Lehmann's bounds on two ¹Σ⁺ levels of LiHeH₂⁵⁺ (line, R = 0.8 bohr)

Two electrons move in the continuum around fixed nuclei: H(1), Li, He and H(2) lie on a line in that order, with spacing R, where R = 0.8. In atomic units Ĥ = h₁ + h₂ + 1/r₁₂, with h = −∇²/2 − 1/r_H(1) − 3/r_Li − 2/r_He − 1/r_H(2). Energies omit the nuclear repulsion, 2/0.8 + 3/0.8 + 6/0.8 + 2/1.6 + 3/1.6 + 1/2.4 ≈ 17.292. The point group is C∞v, of whose rotations about the z axis only multiples of 45° are used to sort the states. In the sector ¹Σ⁺ (totally symmetric), the levels are E₀ ≤ E₁ ≤ …, with each multiplet counted once. Enclose the lowest few together.

Energy bounds are rounded outwards (lower ones and ρ down, upper ones up), and certified gaps are rounded up. The height above E₀ and its percentage come from the printed bounds.

The states of h below −1.14 are counted by the eigenvalues above 1 of its Birman–Schwinger kernel. Expanding that in 2024 Sturmians, with a bound on the rest, shows that eigenvalue number 31 is at most 0.977, so there are only 30: 10×σ + 6×π + 3×δ + φ. Gaussian orbitals |i⟩ approximate those, and 3×σ + 2×π more allow for correlation. Bounds on their residuals prove h ≥ Σ eᵢ|i⟩⟨i| − 1.14(1 − P), where P projects on all 37. These are the main ones used below, with their radius about the centre of charge, their mean inverse distance from each kind of centre (which shows where they sit) and their e:

orbital | √⟨r²⟩ | ⟨1/r_H(1)⟩ | ⟨1/r_Li⟩ | ⟨1/r_He⟩ | ⟨1/r_H(2)⟩ | e
1σ | 0.602 | 1.11 | 2.89 | 1.56 | 0.72 | −9.019
2σ | 0.909 | 0.91 | 1.43 | 2.05 | 1.20 | −6.060
3σ | 1.46 | 1.27 | 1.10 | 0.82 | 0.78 | −3.926
4σ | 1.6 | 0.62 | 0.90 | 0.80 | 1.00 | −3.040
5σ | 1.8 | 0.75 | 0.74 | 0.99 | 0.69 | −2.846
6σ | 2.8 | 0.57 | 0.56 | 0.44 | 0.38 | −1.946

Without repulsion a configuration has its bare energy, the sum of its e. A state with an electron outside P is only known to lie above −9.019 − 1.14 = −10.159, a ceiling on every bound from these orbitals. Bazley's projection restores part of the repulsion: by Cauchy–Schwarz, 1/r₁₂ is at least the operator that is (Q r₁₂ Q)⁻¹ on a set Q of configurations and 0 elsewhere, so that replacement lowers every level.

Alone in Q, a configuration is lifted by 1/⟨r₁₂⟩, which is less than its true ⟨1/r₁₂⟩, while the others stay at their bare energies. The lowest few are:

sector | configuration | bare | ⟨r₁₂⟩ | bare + 1/⟨r₁₂⟩ | ⟨1/r₁₂⟩
¹Σ⁺ | (1σ)² | −9.019 − 9.019 = −18.038 | 0.7256 | −16.66 | 1.85
¹Σ⁺ | 1σ 2σ | −9.019 − 6.060 = −15.079 | 0.9049 | −13.97 | 1.52
¹Σ⁺ | 1σ 3σ | −9.019 − 3.926 = −12.945 | 1.381 | −12.22 | 1.04
¹Σ⁺ | (2σ)² | −6.060 − 6.060 = −12.120 | 1.091 | −11.20 | 1.30
¹Σ⁺ | 1σ 4σ | −9.019 − 3.040 = −12.059 | 1.627 | −11.44 | 0.836
¹Σ⁺ | 1σ 5σ | −9.019 − 2.846 = −11.865 | 1.804 | −11.31 | 0.754
¹Σ⁺ | 1σ 6σ | −9.019 − 1.946 = −10.965 | 2.664 | −10.59 | 0.525

That projection supplies a ρ ≤ Eₙ. Take the lowest n Ritz functions ψ of K correlated Gaussians, with upper bounds λ and residuals r = (Ĥ − λ)ψ. If their matrix of (Ĥ − x)(Ĥ − ρ) has k negative eigenvalues, then at least k levels lie between x and ρ, so Eₙ₋ₖ > x. That is Lehmann's bound. Even with half its kinetic energy, h is certified to stay above −14.2. So with T the electrons' kinetic energy and any s > 0, Ĥ + c ≥ (T + s)/2 for c = 28.4 + s/2. Dividing the product by Ĥ + c gives a weighted bound, in which (ρ + c)μ takes the place of ‖r‖² when x is near λ, for a certified μ ≥ 2⟨r|(T + s)⁻¹|r⟩. For comparison, "one by one" estimates the gap from applying that to single functions from the top down, each taking as its ρ the better of the result for the level above and Bazley's bound on it.

¹Σ⁺ has 13·14/2 (σ⊗σ) + 8·9/2 (π⊗π) + 3·4/2 (δ⊗δ) + 1·2/2 (φ⊗φ) = 134 configurations. With Q made from the lowest orbitals:

orbitals | size of Q | E₀ ≥ | E₁ ≥ | E₂ ≥
1 | 1 | −16.660 | −15.079 | −12.945
2 | 3 | −16.621 | −13.937 | −12.945
4 | 4 | −16.610 | −13.937 | −12.945
5 | 7 | −16.570 | −13.934 | −12.168
7 | 16 | −16.552 | −13.870 | −12.156
13 | 22 | −16.547 | −13.865 | −12.154
18 | 47 | −16.535 | −13.856 | −12.125
30 | 83 | −16.527 | −13.847 | −12.115
32 | 106 | −16.514 | −13.800 | −12.099
37 | 134 | −16.434 | −13.768 | −12.049

Take n = 2, ρ = −12.049, s = 5 and c = 30.9. In brackets is each Ritz value's gap to its weighted lower bound, with both rounded outwards:

K | λ₀ | λ₁ | seconds
8 | −16.201 (0.968) | −13.481 (3.061) | 0.5
16 | −16.280 (0.352) | −13.606 (1.240) | 1
32 | −16.306 (0.087) | −13.646 (0.353) | 2.1
64 | −16.313 (0.016) | −13.658 (0.064) | 5.8
128 | −16.3144 (0.0018) | −13.6603 (0.0077) | 17
256 | −16.31461 (0.00018) | −13.66057 (0.00084) | 60

At K = 256, the certified gaps compare with the estimates from the matrix's diagonal alone:

level | ‖r‖²/(ρ − λ) | unweighted gap | μ(ρ + c)/(ρ − λ) | weighted gap | one by one
E₀ | 0.990/4.26561 ≈ 0.23 | 0.24 | 3.82×10⁻⁵·18.851/4.26561 ≈ 0.00017 | 0.00018 | 0.00025
E₁ | 0.894/1.61157 ≈ 0.55 | 0.56 | 7.17×10⁻⁵·18.851/1.61157 ≈ 0.00084 | 0.00084 | 0.00084

level | leading configurations (uncertified) | best enclosure | height above E₀
E₀ | (1σ)² 97% | [−16.31479, −16.31461] | —
E₁ | 1σ 2σ 95% | [−13.66141, −13.66057] | [2.65320, 2.65422] (±0.019%)